Going beyond T2′ by ruling out fractions of an electron

Example 1: the radical H₂NOS (SMILES ON[S]) with its N–S bond stretched to 4.00 Å, in the valence orbitals of 6-31G

The radical H₂NOS (SMILES ON[S]), with its N–S bond stretched from 1.62 to 4.00 Å. Its nuclei are fixed at these points, in Å:
O 0.034 0.223 −2.616
N 0.183 0.989 −1.454
S −0.103 −0.621 2.196
H4 0.233 −0.697 −2.377
H5 −0.136 1.929 −1.656
We keep 19 electrons in 14 localized ROHF/6-31G valence orbitals of the doublet, freeze 14 core electrons and leave out everything beyond the span of the intrinsic atomic orbitals (built on a minimal ANO-RCC basis). They are 9 filled, 1 half filled and 4 empty valence.

H is the Hamiltonian in these orbitals, defined by its integrals rounded to doubles, and E₀ is its lowest doublet energy, in this finite basis and not the continuum. Energies are in millihartree, measured from the Hartree–Fock energy, rounded to −527.59522 hartree. Hartree–Fock means the solution that our iterations reach, which need not be the lowest. Bounds are proved, rounding errors included, and other numbers are only computed. The bounds are rounded outwards, and the windows between them come from the printed numbers, as do percentages. A solve can stop short of its optimum, usually by under 0.1 millihartree, so two solves of the same program can differ slightly.

A lower bound L comes from a semidefinite program that writes H − L as a sum of squares, plus terms that vanish at this electron number and spin. The P, Q and G conditions supply the squares O†O in which O is a sum of terms a_p a_q (P), of terms a†_p a†_q (Q), or of terms a†_p a_q and a constant (G). The T2′ condition supplies (C + u)†(C + u) + (C + v)(C + v)†, whose three-body parts cancel. Here C is a sum of cubic terms a†_p a_q a_r, and u and v are sums of single annihilators. We take the state with S_z = S, and use the terms of T2′ that change S_z by ½. The dual program minimizes the energy over one- and two-electron density matrices that give the vanishing terms a zero mean and no allowed square a negative one. No real state need have these relaxed density matrices.

An upper bound comes from a trial state, for which we try two or more choices of orbitals and starting point, suggested by a rough solve with T2′, and keep the most promising. Apart from the bound, we compute the state's second-order perturbation correction, from a random sample of its terms if there are too many to sum. After the rough solve, each solve starts near the trial state's density matrices or from an earlier solution, so a relaxed value that hardly affects the lower bound can stay too close to the trial state's.

A selected-CI trial state of about 200,000 determinants in atom-centred orbitals gives E₀ ≤ −273.5, and second-order perturbation theory would lower its energy by less than 0.01. P, Q and G give E₀ ≥ −304.0, so the window between the bounds is 30.5 wide. Adding T2′ gives E₀ ≥ −277.0, a window of 3.5. The rest of T2′, and the T1 condition, whose C is a sum of terms a_p a_q a_r, would together add 1.2.

To see what the relaxed density matrices of T2′ still get wrong, we recombine the orbitals into orthonormal ones that each lie on one atom. An arrow gives the neighbour that a hybrid points to.
number | orbital | occupation in the trial state | relaxed
1 | sp(O) | 1.99 | 1.99
2 | p(O) | 1.84 | 1.81
3 | sp(O→N) | 1.18 | 1.18
4 | sp(N→O) | 0.83 | 0.83
5 | sp(O→H4) | 1.36 | 1.36
6 | s(H4) | 0.65 | 0.64
7 | sp(N) | 1.98 | 1.97
8 | p(N→S) | 1.16 | 1.14
9 | p(S→N) | 1.00 | 1.04
10 | sp(N→H5) | 1.22 | 1.23
11 | s(H5) | 0.78 | 0.78
12 | s(S) | 2.00 | 2.00
13 | p(S) | 2.00 | 1.97
14 | p′(S) | 1.00 | 1.07

The number N_A of electrons in any set A of these orbitals has integer eigenvalues, so (N_A − k)(N_A − k − 1) ≥ 0 for every integer k. If N_A has the mean k + f, with 0 ≤ f < 1, this says that its variance is at least f(1 − f). That is a condition on the two-electron density matrix, but P, Q, G and T2′ don't always imply it. Where it fails, we let X be the sum of the most violated of these operators, and bound H − μX, which lies below H for μ ≥ 0. The bound is concave in μ, and its slope is minus the relaxed mean of X. So the first slope limits the gain, and the best μ is where that mean changes sign. We round the largest possible gains up.

Each of up to four rounds tests one or more sets that hold all the orbitals of an atom or a fragment. Later rounds skip those that were far from violated, but always keep the tightest. Each round also runs a local search over all sets from 300 random starts, but we list and use the set that this finds only if it is violated by at least 0.01, and by 15% more than the others. We start at the μ whose largest possible gain is about 45% of the distance from the bound to the trial energy with its second-order correction, and choose up to five more from the results so far and the distance that is left.

Round 1.
set | mean and variance in the trial state | relaxed | relaxed variance − f(1 − f)
A1 = {9, 12–14}, on S | 6.003, 0.006 | 6.075, 0.006 | 0.006 − 0.075·0.925 = −0.063
A2 = {1–3, 5}, on O | 6.366, 0.716 | 6.343, 0.713 | 0.713 − 0.343·0.657 = 0.488
A3 = {4, 7, 8, 10}, on N | 5.195, 0.758 | 5.164, 0.754 | 0.754 − 0.164·0.836 = 0.617
Take X = (N_A1 − 6)(N_A1 − 7), whose relaxed mean is −0.063.
μ | largest possible gain | E₀ ≥ | gain | relaxed mean of N_A1 | of X
24 | 1.6 | −275.9 | 1.1 | 6.05 | −0.038
48 | 3.1 | −275.2 | 1.8 | 6.02 | −0.017
72 | 4.6 | −275.0 | 2.0 | 6.01 | −0.003
83 | 5.3 | −274.9 | 2.1 | 6.01 | −0.001
93 | 5.9 | −274.9 | 2.1 | 6.01 | 0.002
We keep μ = 93, which leaves a window of 1.4.

Round 2, keeping what we have subtracted so far.
set | mean and variance in the trial state | relaxed | relaxed variance − f(1 − f)
A1 | 6.003, 0.006 | 6.006, 0.008 | 0.008 − 0.006·0.994 = 0.002
Too little violation is left in these sets to be worth another round.

So the best try gives −274.9 ≤ E₀ ≤ −273.5, and these inequalities have closed 60% of the window that T2′ left.

Example 2: the radical cation of methyl vinyl ketone with its C1–C2 bond stretched to 3.00 Å, in the valence orbitals of 6-31G

The definitions and methods carry over from above, with every symbol now referring to this example.

C₄H₆O⁺, the radical cation of methyl vinyl ketone (SMILES C=CC(C)=O, with its heavy atoms numbered from the left), with its C1–C2 bond stretched from 1.31 to 3.00 Å. Its nuclei are fixed at these points, in Å:
C1 −0.799 0.31 −3.089
C2 0.473 −0.619 −0.536
C3 0.225 0.12 0.796
C4 −0.047 −0.886 1.866
O 0.262 1.293 0.872
H6 −1.516 1.116 −3.188
H7 −0.547 −0.172 −4.032
H8 1.123 −1.474 −0.409
H9 −0.573 −1.766 1.502
H10 0.923 −1.204 2.263
H11 −0.617 −0.394 2.658
We keep 27 electrons in 26 localized ROHF/6-31G valence orbitals of the doublet, freeze 10 core electrons and leave out everything beyond the span of the intrinsic atomic orbitals (built on a minimal ANO-RCC basis). They are 13 filled, 1 half filled and 12 empty valence.

Energies are in millihartree, measured from the Hartree–Fock energy, rounded to −229.12144 hartree.

A selected-CI trial state of about 1 million determinants in localized orbitals gives E₀ ≤ −306.5, and second-order perturbation theory would lower its energy by 6.1. P, Q and G give E₀ ≥ −491.3, so the window between the bounds is 184.8 wide. Adding T2′ gives E₀ ≥ −347.2, a window of 40.7. The rest of T2′, and the T1 condition, whose C is a sum of terms a_p a_q a_r, would together add 5.6.

To see what the relaxed density matrices of T2′ still get wrong, we recombine the orbitals into orthonormal ones that each lie on one atom.
number | orbital | occupation in the trial state | relaxed
1 | sp(C1→C2) | 0.97 | 1.10
2 | sp(C2→C1) | 1.12 | 0.99
3 | sp(C1→H6) | 1.11 | 1.14
4 | s(H6) | 0.85 | 0.82
5 | sp(C1→H7) | 1.10 | 1.13
6 | s(H7) | 0.85 | 0.82
7 | sp(C2→C3) | 1.20 | 1.09
8 | sp(C3→C2) | 0.93 | 0.99
9 | sp(C2→H8) | 1.22 | 1.18
10 | s(H8) | 0.79 | 0.82
11 | sp(C3→C4) | 1.08 | 1.07
12 | sp(C4→C3) | 0.92 | 0.92
13 | sp(C3→O) | 0.80 | 0.79
14 | sp(O→C3) | 1.21 | 1.23
15 | p(C3) | 0.84 | 0.81
16 | p(O) | 1.17 | 1.27
17 | sp(C4→H9) | 1.13 | 1.13
18 | s(H9) | 0.85 | 0.85
19 | sp(C4→H10) | 1.14 | 1.13
20 | s(H10) | 0.83 | 0.83
21 | sp(C4→H11) | 1.16 | 1.15
22 | s(H11) | 0.81 | 0.82
23 | sp(O) | 1.99 | 1.99
24 | p′(O) | 1.81 | 1.67
25 | p(C1) | 0.99 | 0.63
26 | p(C2) | 0.12 | 0.63

Round 1.
set | mean and variance in the trial state | relaxed | relaxed variance − f(1 − f)
A1 = {1, 3–6, 25}, on C1, H6 and H7 | 5.872, 0.125 | 5.642, 0.059 | 0.059 − 0.642·0.358 = −0.171
A2 = {1, 3, 5, 25}, on C1 | 4.176, 0.835 | 4.009, 0.781 | 0.781 − 0.009·0.991 = 0.772
A3 = {2, 7, 9, 26}, on C2 | 3.660, 0.879 | 3.886, 0.818 | 0.818 − 0.886·0.114 = 0.717
A4 = {8, 11, 13, 15}, on C3 | 3.660, 1.337 | 3.660, 1.298 | 1.298 − 0.660·0.340 = 1.074
A5 = {12, 17, 19, 21}, on C4 | 4.353, 1.403 | 4.341, 1.370 | 1.370 − 0.341·0.659 = 1.145
Take X = (N_A1 − 5)(N_A1 − 6), whose relaxed mean is −0.171.
μ | largest possible gain | E₀ ≥ | gain | relaxed mean of N_A1 | of X
91 | 15.6 | −334.5 | 12.7 | 5.73 | −0.099
180 | 30.8 | −333.4 | 13.8 | 5.93 | 0.119
140 | 24.0 | −331.6 | 15.6 | 5.82 | −0.011
We keep μ = 140, which leaves a window of 25.1.

Round 2, keeping what we have subtracted so far.
set | mean and variance in the trial state | relaxed | relaxed variance − f(1 − f)
A1 | 5.872, 0.125 | 5.817, 0.139 | 0.139 − 0.817·0.183 = −0.011
A6 = {3–6, 25}, found by a search | 4.902, 0.094 | 4.730, 0.155 | 0.155 − 0.730·0.270 = −0.042
Take X = (N_A6 − 4)(N_A6 − 5), whose relaxed mean is −0.042.
μ | largest possible gain | E₀ ≥ | gain | relaxed mean of N_A6 | of X
200 | 8.4 | −936.6 | −605.0 | 9.81 | 29.316
180 | 7.6 | −475.2 | −143.6 | 5.11 | 5.833
150 | 6.3 | −390.3 | −58.7 | 5.42 | 1.875
120 | 5.1 | −347.5 | −15.9 | 4.92 | 0.915
98 | 4.2 | −335.7 | −4.1 | 4.61 | 0.261
71 | 3.0 | −332.0 | −0.4 | 4.70 | 0.069
No try gains enough to keep, so we stop.
The best μ is smaller than any of these, and could gain at most 3.0.

So the best try gives −331.6 ≤ E₀ ≤ −306.5, and these inequalities have closed 38% of the window that T2′ left.

Example 3: NS⁻ at 3.45 Å (triplet), in 6-31G*

The definitions and methods carry over from above, with every symbol now referring to this example.

NS⁻, with its nuclei 3.45 Å apart along z. We keep 12 electrons in 26 localized ROHF/6-31G* orbitals of the triplet, and freeze 12 core electrons. They are 5 filled, 2 half filled, 1 empty valence and 18 outer.

H is the Hamiltonian in these orbitals, defined by its integrals rounded to doubles, and E₀ is its lowest triplet energy, in this finite basis and not the continuum. Energies are in millihartree, measured from the Hartree–Fock energy, rounded to −451.72953 hartree.

A selected-CI trial state of about 1 million determinants in atom-centred orbitals gives E₀ ≤ −350.3, and second-order perturbation theory would lower its energy by 0.33. P, Q and G give E₀ ≥ −448.6, so the window between the bounds is 98.3 wide. Adding T2′ gives E₀ ≥ −369.4, a window of 19.1. The rest of T2′, and the T1 condition, whose C is a sum of terms a_p a_q a_r, would together add 3.3.

To see what the relaxed density matrices of T2′ still get wrong, we recombine the orbitals into orthonormal ones that each lie on one atom. Outer orbitals lie beyond the valence shells.
number | orbital | occupation in the trial state | relaxed
1 | s(N) | 1.97 | 1.97
2 | p(N→S) | 1.00 | 1.07
3 | p(S→N) | 0.97 | 1.32
4 | s(S) | 1.97 | 1.96
5 | px(S) | 1.96 | 1.68
6 | py(S) | 1.96 | 1.68
7 | px(N) | 0.99 | 1.07
8 | py(N) | 0.99 | 1.07
9–17 | outer(N) | 0.06 | 0.07
18–26 | outer(S) | 0.12 | 0.12

Round 1.
set | mean and variance in the trial state | relaxed | relaxed variance − f(1 − f)
A1 = {1, 2, 7–17}, on N | 5.021, 0.039 | 5.245, 0.029 | 0.029 − 0.245·0.755 = −0.156
Take X = (N_A1 − 5)(N_A1 − 6), whose relaxed mean is −0.156.
μ | largest possible gain | E₀ ≥ | gain | relaxed mean of N_A1 | of X
54 | 8.5 | −362.5 | 6.9 | 5.16 | −0.093
110 | 17.2 | −360.3 | 9.1 | 5.05 | 0.012
82 | 12.8 | −360.6 | 8.8 | 5.09 | −0.034
We keep μ = 110, which leaves a window of 10.0.

Round 2, keeping what we have subtracted so far.
set | mean and variance in the trial state | relaxed | relaxed variance − f(1 − f)
A1 | 5.021, 0.039 | 5.045, 0.055 | 0.055 − 0.045·0.955 = 0.012
A2 = {4–6, 18–20, 22, 23, 25, 26}, found by a search | 5.981, 0.033 | 5.493, 0.206 | 0.206 − 0.493·0.507 = −0.044
Take X = (N_A2 − 5)(N_A2 − 6), whose relaxed mean is −0.044.
μ | largest possible gain | E₀ ≥ | gain | relaxed mean of N_A2 | of X
98 | 4.4 | −448.8 | −88.5 | 3.81 | 3.567
72 | 3.2 | −390.1 | −29.8 | 4.43 | 1.529
51 | 2.3 | −368.7 | −8.4 | 5.11 | 0.531
32 | 1.5 | −362.6 | −2.3 | 5.40 | 0.200
17 | 0.8 | −360.5 | −0.2 | 5.47 | 0.076
8.8 | 0.4 | −360.2 | 0.1 | 5.48 | 0.013
No try gains enough to keep, so we stop.
The best μ is smaller than any of these, and could gain at most 0.4.

So the best try gives −360.2 ≤ E₀ ≤ −350.3, and these inequalities have closed 48% of the window that T2′ left.

Example 4: VFS with its V–S bond stretched to 5.30 Å (triplet), in the valence orbitals of 6-31G

The definitions and methods carry over from above, with every symbol now referring to this example.

VFS, linear at the metal, with its V–S bond stretched from 2.06 to 5.30 Å. Its nuclei are fixed at these points, in Å:
V 0 0 1.429
F 0 0 3.229
S 0 0 −3.871
We keep 18 electrons in 14 localized ROHF/6-31G valence orbitals of the triplet, freeze 30 core electrons and leave out everything beyond the span of the intrinsic atomic orbitals (built on a minimal ANO-RCC basis, with no 4p shell on V). They are 8 filled, 2 half filled and 4 empty valence.

H is the Hamiltonian in these orbitals, defined by its integrals rounded to doubles, and E₀ is its lowest triplet energy, in this finite basis and not the continuum. Energies are in millihartree, measured from the Hartree–Fock energy, rounded to −1439.56770 hartree.

A selected-CI trial state of about 33,000 determinants in localized orbitals gives E₀ ≤ −152.1, and second-order perturbation theory would lower its energy by less than 0.01. P, Q and G give E₀ ≥ −183.9, so the window between the bounds is 31.8 wide. Adding T2′ gives E₀ ≥ −171.5, a window of 19.4. The rest of T2′, and the T1 condition, whose C is a sum of terms a_p a_q a_r, would together add 2.0.

To see what the relaxed density matrices of T2′ still get wrong, we recombine the orbitals into orthonormal ones that each lie on one atom.
number | orbital | occupation in the trial state | relaxed
1 | sd(V) | 0.92 | 0.97
2 | sd(V→F) | 0.38 | 0.34
3 | sp(F→V) | 1.77 | 1.73
4 | sp(F) | 1.99 | 1.99
5 | px(F) | 1.97 | 1.94
6 | py(F) | 1.93 | 1.94
7 | s(S) | 2.00 | 2.00
8 | px(S) | 1.00 | 1.16
9 | py(S) | 1.00 | 1.16
10 | dxy(V) | 0.97 | 0.78
11 | dx²−y²(V) | 0.97 | 0.78
12 | dyz(V) | 0.10 | 0.67
13 | dxz(V) | 1.00 | 0.66
14 | pz(S) | 2.00 | 1.88

Round 1.
set | mean and variance in the trial state | relaxed | relaxed variance − f(1 − f)
A1 = {7–9, 14}, on S | 5.999, 0.001 | 6.191, 0.002 | 0.002 − 0.191·0.809 = −0.153
A2 = {1, 2, 10–13}, on V | 4.342, 0.268 | 4.203, 0.291 | 0.291 − 0.203·0.797 = 0.129
A3 = {3–6}, on F | 7.659, 0.268 | 7.606, 0.290 | 0.290 − 0.606·0.394 = 0.051
Take X = (N_A1 − 6)(N_A1 − 7), whose relaxed mean is −0.153.
μ | largest possible gain | E₀ ≥ | gain | relaxed mean of N_A1 | of X
57 | 8.8 | −164.0 | 7.5 | 6.12 | −0.104
The next solve, at μ = 110, doesn't converge, so we try no other μ.
We keep μ = 57, which leaves a window of 11.9.

Round 2, keeping what we have subtracted so far.
set | mean and variance in the trial state | relaxed | relaxed variance − f(1 − f)
A1 | 5.999, 0.001 | 6.122, 0.002 | 0.002 − 0.122·0.878 = −0.105
A2 | 4.342, 0.268 | 4.256, 0.285 | 0.285 − 0.256·0.744 = 0.095
A3 | 7.659, 0.268 | 7.622, 0.283 | 0.283 − 0.622·0.378 = 0.048
A4 = {10, 11}, found by a search | 1.940, 0.056 | 1.555, 0.080 | 0.080 − 0.555·0.445 = −0.167
Take X = (N_A4 − 1)(N_A4 − 2), whose relaxed mean is −0.167.
μ | largest possible gain | E₀ ≥ | gain | relaxed mean of N_A4 | of X
32 | 5.4 | −172.9 | −8.9 | 1.46 | 0.540
12 | 2.1 | −163.8 | 0.2 | 1.63 | 0.270
8.0 | 1.4 | −163.2 | 0.8 | 1.64 | 0.022
We keep μ = 8.0, which leaves a window of 11.1.

Round 3, keeping what we have subtracted so far.
set | mean and variance in the trial state | relaxed | relaxed variance − f(1 − f)
A1 | 5.999, 0.001 | 6.127, 0.003 | 0.003 − 0.127·0.873 = −0.108
A2 | 4.342, 0.268 | 4.253, 0.287 | 0.287 − 0.253·0.747 = 0.098
A3 | 7.659, 0.268 | 7.619, 0.284 | 0.284 − 0.619·0.381 = 0.048
Take X = (N_A1 − 6)(N_A1 − 7), whose relaxed mean is −0.108.
μ | largest possible gain | E₀ ≥ | gain | relaxed mean of N_A1 | of X
46 | 5.0 | −159.9 | 3.3 | 6.04 | −0.035
The next solve, at μ = 75, doesn't converge, so we try no other μ.
We keep μ = 46, which leaves a window of 7.8.

Round 4, keeping what we have subtracted so far.
set | mean and variance in the trial state | relaxed | relaxed variance − f(1 − f)
A1 | 5.999, 0.001 | 6.043, 0.006 | 0.006 − 0.043·0.957 = −0.035
A2 | 4.342, 0.268 | 4.320, 0.282 | 0.282 − 0.320·0.680 = 0.064
A3 | 7.659, 0.268 | 7.637, 0.275 | 0.275 − 0.637·0.363 = 0.044
Take X = (N_A1 − 6)(N_A1 − 7), whose relaxed mean is −0.035.
μ | largest possible gain | E₀ ≥ | gain | relaxed mean of N_A1 | of X
98 | 3.5 | −225.5 | −65.6 | 5.05 | 1.860
62 | 2.2 | −174.3 | −14.4 | 5.39 | 1.012
The next solve, at μ = 46, doesn't converge, so we try no other μ.
No try gains enough to keep, so we stop.
The best μ is smaller than any in the table, and could gain at most 2.2.

So the best try gives −159.9 ≤ E₀ ≤ −152.1, and these inequalities have closed 60% of the window that T2′ left.

Example 5: the radical cation of methylglyoxal with its C4–O5 bond stretched to 2.55 Å, in STO-3G

The definitions and methods carry over from above, with every symbol now referring to this example.

C₃H₄O₂⁺, the radical cation of methylglyoxal (SMILES CC(=O)C=O, with its heavy atoms numbered from the left), with its C4–O5 bond stretched from 1.16 to 2.55 Å. Its nuclei are fixed at these points, in Å:
C1 −0.208 −1.069 1.298
C2 −0.239 0.3 0.796
O3 −0.051 1.373 1.205
C4 −0.623 0.21 −0.843
O5 1.128 −0.486 −2.561
H6 0.727 −1.542 0.974
H7 −0.227 −1.04 2.393
H8 −1.028 −1.687 0.928
H9 −1.673 0.528 −0.951
We keep 27 electrons in 24 localized ROHF/STO-3G orbitals of the doublet, and freeze 10 core electrons. They are 13 filled, 1 half filled and 10 empty valence.

H is the Hamiltonian in these orbitals, defined by its integrals rounded to doubles, and E₀ is its lowest doublet energy, in this finite basis and not the continuum. Energies are in millihartree, measured from the Hartree–Fock energy, rounded to −261.59872 hartree.

A selected-CI trial state of about 1 million determinants in localized orbitals gives E₀ ≤ −415.3, and second-order perturbation theory would lower its energy by 4.3. P, Q and G give E₀ ≥ −607.0, so the window between the bounds is 191.7 wide. Adding T2′ gives E₀ ≥ −483.2, a window of 67.9. The rest of T2′, and the T1 condition, whose C is a sum of terms a_p a_q a_r, would together add 1.9.

To see what the relaxed density matrices of T2′ still get wrong, we recombine the orbitals into orthonormal ones that each lie on one atom.
number | orbital | occupation in the trial state | relaxed
1 | sp(C1→C2) | 0.90 | 0.92
2 | sp(C2→C1) | 1.10 | 1.08
3 | sp(C1→H6) | 1.13 | 1.11
4 | s(H6) | 0.84 | 0.86
5 | sp(C1→H7) | 1.14 | 1.13
6 | s(H7) | 0.84 | 0.86
7 | sp(C1→H8) | 1.12 | 1.12
8 | s(H8) | 0.85 | 0.86
9 | sp(C2→O3) | 0.84 | 0.83
10 | sp(O3→C2) | 1.18 | 1.18
11 | p(C2) | 0.83 | 0.83
12 | p(O3) | 1.27 | 1.26
13 | sp(C2) | 0.96 | 1.00
14 | p′(O3) | 1.48 | 1.49
15 | sp(C4) | 0.90 | 0.83
16 | sp(O3) | 1.99 | 1.99
17 | sp′(C4) | 1.55 | 1.34
18 | sp(C4→H9) | 1.14 | 1.09
19 | s(H9) | 0.85 | 0.88
20 | s(O5) | 2.00 | 2.00
21 | p(O5) | 1.00 | 1.24
22 | p′(O5) | 1.00 | 1.34
23 | p(C4) | 0.11 | 0.66
24 | p′′(O5) | 1.99 | 1.10

Round 1.
set | mean and variance in the trial state | relaxed | relaxed variance − f(1 − f)
A1 = {20–22, 24}, on O5 | 5.984, 0.016 | 5.675, 0.025 | 0.025 − 0.675·0.325 = −0.194
A2 = {1, 3, 5, 7}, on C1 | 4.289, 1.415 | 4.283, 1.389 | 1.389 − 0.283·0.717 = 1.186
A3 = {2, 9, 11, 13}, on C2 | 3.724, 1.330 | 3.749, 1.291 | 1.291 − 0.749·0.251 = 1.103
A4 = {10, 12, 14, 16}, on O3 | 5.915, 0.743 | 5.922, 0.710 | 0.710 − 0.922·0.078 = 0.638
A5 = {15, 17, 18, 23}, on C4 | 3.699, 0.760 | 3.922, 0.734 | 0.734 − 0.922·0.078 = 0.662
Take X = (N_A1 − 5)(N_A1 − 6), whose relaxed mean is −0.194.
μ | largest possible gain | E₀ ≥ | gain | relaxed mean of N_A1 | of X
150 | 29.1 | −459.0 | 24.2 | 5.80 | −0.106
300 | 58.2 | −476.9 | 6.3 | 6.37 | 0.722
260 | 50.5 | −460.0 | 23.2 | 6.08 | 0.222
220 | 42.7 | −455.5 | 27.7 | 5.93 | 0.031
190 | 36.9 | −455.8 | 27.4 | 5.86 | −0.046
We keep μ = 220, which leaves a window of 40.2.

Round 2, keeping what we have subtracted so far.
set | mean and variance in the trial state | relaxed | relaxed variance − f(1 − f)
A1 | 5.984, 0.016 | 5.930, 0.095 | 0.095 − 0.930·0.070 = 0.030
A6 = {21, 22}, found by a search | 2.000, 0.000 | 2.766, 0.102 | 0.102 − 0.766·0.234 = −0.077
Take X = (N_A6 − 2)(N_A6 − 3), whose relaxed mean is −0.077.
μ | largest possible gain | E₀ ≥ | gain | relaxed mean of N_A6 | of X
210 | 16.2 | −772.9 | −317.4 | 3.17 | 2.801
94 | 7.3 | −532.9 | −77.4 | 3.83 | 1.851
50 | 3.9 | −462.1 | −6.6 | 3.04 | 0.898
39 | 3.1 | −456.0 | −0.5 | 2.73 | 0.247
28 | 2.2 | −454.7 | 0.8 | 2.75 | 0.054
17 | 1.4 | −454.6 | 0.9 | 2.77 | −0.017
We keep μ = 17, which leaves a window of 39.3.

Round 3, keeping what we have subtracted so far.
set | mean and variance in the trial state | relaxed | relaxed variance − f(1 − f)
A1 | 5.984, 0.016 | 5.958, 0.094 | 0.094 − 0.958·0.042 = 0.054
A6 | 2.000, 0.000 | 2.768, 0.161 | 0.161 − 0.768·0.232 = −0.017
Take X = (N_A6 − 2)(N_A6 − 3), whose relaxed mean is −0.017.
μ | largest possible gain | E₀ ≥ | gain | relaxed mean of N_A6 | of X
920 | 15.7 | −5072.4 | −4617.8 | 0.00 | 5.992
150 | 2.6 | −674.5 | −219.9 | 3.84 | 2.099
45 | 0.8 | −476.8 | −22.2 | 3.57 | 1.516
30 | 0.6 | −459.7 | −5.1 | 2.90 | 0.706
22 | 0.4 | −456.0 | −1.4 | 2.73 | 0.249
No try gains enough to keep, so we stop.
The best μ is smaller than any of these, and could gain at most 0.4.

So the best try gives −454.6 ≤ E₀ ≤ −415.3, and these inequalities have closed 42% of the window that T2′ left.

Example 6: VHO with its V–O bond stretched to 3.95 Å (triplet), in 6-31G**

The definitions and methods carry over from above, with every symbol now referring to this example.

VHO, linear at the metal, with its V–O bond stretched from 1.61 to 3.95 Å. Its nuclei are fixed at these points, in Å:
V 0 0 0.935
H 0 0 2.615
O 0 0 −3.015
We keep 12 electrons in 43 localized ROHF/6-31G** orbitals of the triplet, and freeze 20 core electrons. They are 5 filled, 2 half filled, 4 empty valence and 32 outer.

H is the Hamiltonian in these orbitals, defined by its integrals rounded to doubles, and E₀ is its lowest triplet energy, in this finite basis and not the continuum. Energies are in millihartree, measured from the Hartree–Fock energy, rounded to −1017.90087 hartree.

A selected-CI trial state of about 1 million determinants in localized orbitals gives E₀ ≤ −391.2, and second-order perturbation theory would lower its energy by 1.8. P, Q and G give E₀ ≥ −520.0, so the window between the bounds is 128.8 wide. Adding T2′ gives E₀ ≥ −432.5, a window of 41.3. The rest of T2′, and the T1 condition, whose C is a sum of terms a_p a_q a_r, would together add 2.1.

To see what the relaxed density matrices of T2′ still get wrong, we recombine the orbitals into orthonormal ones that each lie on one atom. Outer orbitals lie beyond the valence shells.
number | orbital | occupation in the trial state | relaxed
1 | sd(V) | 0.87 | 0.93
2 | sd(V→H) | 0.64 | 0.68
3 | s(H) | 1.43 | 1.33
4 | s(O) | 1.98 | 1.97
5 | px(O) | 0.99 | 1.28
6 | py(O) | 0.99 | 1.28
7 | dxy(V) | 0.00 | 0.71
8 | dx²−y²(V) | 0.99 | 0.71
9 | dyz(V) | 0.99 | 0.62
10 | dxz(V) | 0.99 | 0.62
11 | pz(O) | 1.97 | 1.72
12–30 | outer(V) | 0.07 | 0.07
31–34 | outer(H) | 0.02 | 0.01
35–43 | outer(O) | 0.06 | 0.08

Round 1.
set | mean and variance in the trial state | relaxed | relaxed variance − f(1 − f)
A1 = {4–6, 11, 35–43}, on O | 5.997, 0.003 | 6.334, 0.023 | 0.023 − 0.334·0.666 = −0.199
A2 = {1, 2, 7–10, 12–30}, on V | 4.551, 0.355 | 4.330, 0.369 | 0.369 − 0.330·0.670 = 0.148
Take X = (N_A1 − 6)(N_A1 − 7), whose relaxed mean is −0.199.
μ | largest possible gain | E₀ ≥ | gain | relaxed mean of N_A1 | of X
89 | 17.8 | −419.1 | 13.4 | 6.17 | −0.049
130 | 25.9 | −421.5 | 11.0 | 5.96 | 0.221
110 | 21.9 | −418.9 | 13.6 | 6.09 | 0.056
100 | 19.9 | −418.6 | 13.9 | 6.14 | −0.006
We keep μ = 100, which leaves a window of 27.4.

Round 2, keeping what we have subtracted so far.
set | mean and variance in the trial state | relaxed | relaxed variance − f(1 − f)
A1 | 5.997, 0.003 | 6.137, 0.112 | 0.112 − 0.137·0.863 = −0.006
A2 | 4.551, 0.355 | 4.460, 0.419 | 0.419 − 0.460·0.540 = 0.171
A3 = {4–6, 35–37, 39, 40, 43}, found by a search | 4.000, 0.011 | 4.590, 0.102 | 0.102 − 0.590·0.410 = −0.140
Take X = (N_A3 − 4)(N_A3 − 5), whose relaxed mean is −0.140.
μ | largest possible gain | E₀ ≥ | gain | relaxed mean of N_A3 | of X
82 | 11.5 | −499.0 | −80.4 | 5.78 | 1.891
37 | 5.2 | −427.8 | −9.2 | 5.31 | 1.035
25 | 3.5 | −420.1 | −1.5 | 5.01 | 0.370
15 | 2.1 | −417.9 | 0.7 | 4.85 | 0.126
9.8 | 1.4 | −417.7 | 0.9 | 4.72 | −0.008
We keep μ = 9.8, which leaves a window of 26.5.

Round 3, keeping what we have subtracted so far.
set | mean and variance in the trial state | relaxed | relaxed variance − f(1 − f)
A1 | 5.997, 0.003 | 6.136, 0.100 | 0.100 − 0.136·0.864 = −0.018
A2 | 4.551, 0.355 | 4.466, 0.415 | 0.415 − 0.466·0.534 = 0.166
A4 = {7–10, 19, 20, 22–25, 29, 30}, found by a search | 2.993, 0.010 | 2.661, 0.114 | 0.114 − 0.661·0.339 = −0.110
Take X = (N_A4 − 2)(N_A4 − 3), whose relaxed mean is −0.110.
μ | largest possible gain | E₀ ≥ | gain | relaxed mean of N_A4 | of X
100 | 11.0 | −669.1 | −251.4 | 0.18 | 5.920
56 | 6.2 | −455.7 | −38.0 | 3.10 | 1.882
34 | 3.8 | −426.0 | −8.3 | 3.27 | 0.891
22 | 2.5 | −418.8 | −1.1 | 2.98 | 0.336
14 | 1.6 | −417.2 | 0.5 | 2.81 | 0.082
8.5 | 1.0 | −417.1 | 0.6 | 2.73 | −0.023
We keep μ = 8.5, which leaves a window of 25.9.

Round 4 still finds a violation, but its first solve doesn't converge, so we stop.

So the best try gives −417.1 ≤ E₀ ≤ −391.2, and these inequalities have closed 37% of the window that T2′ left.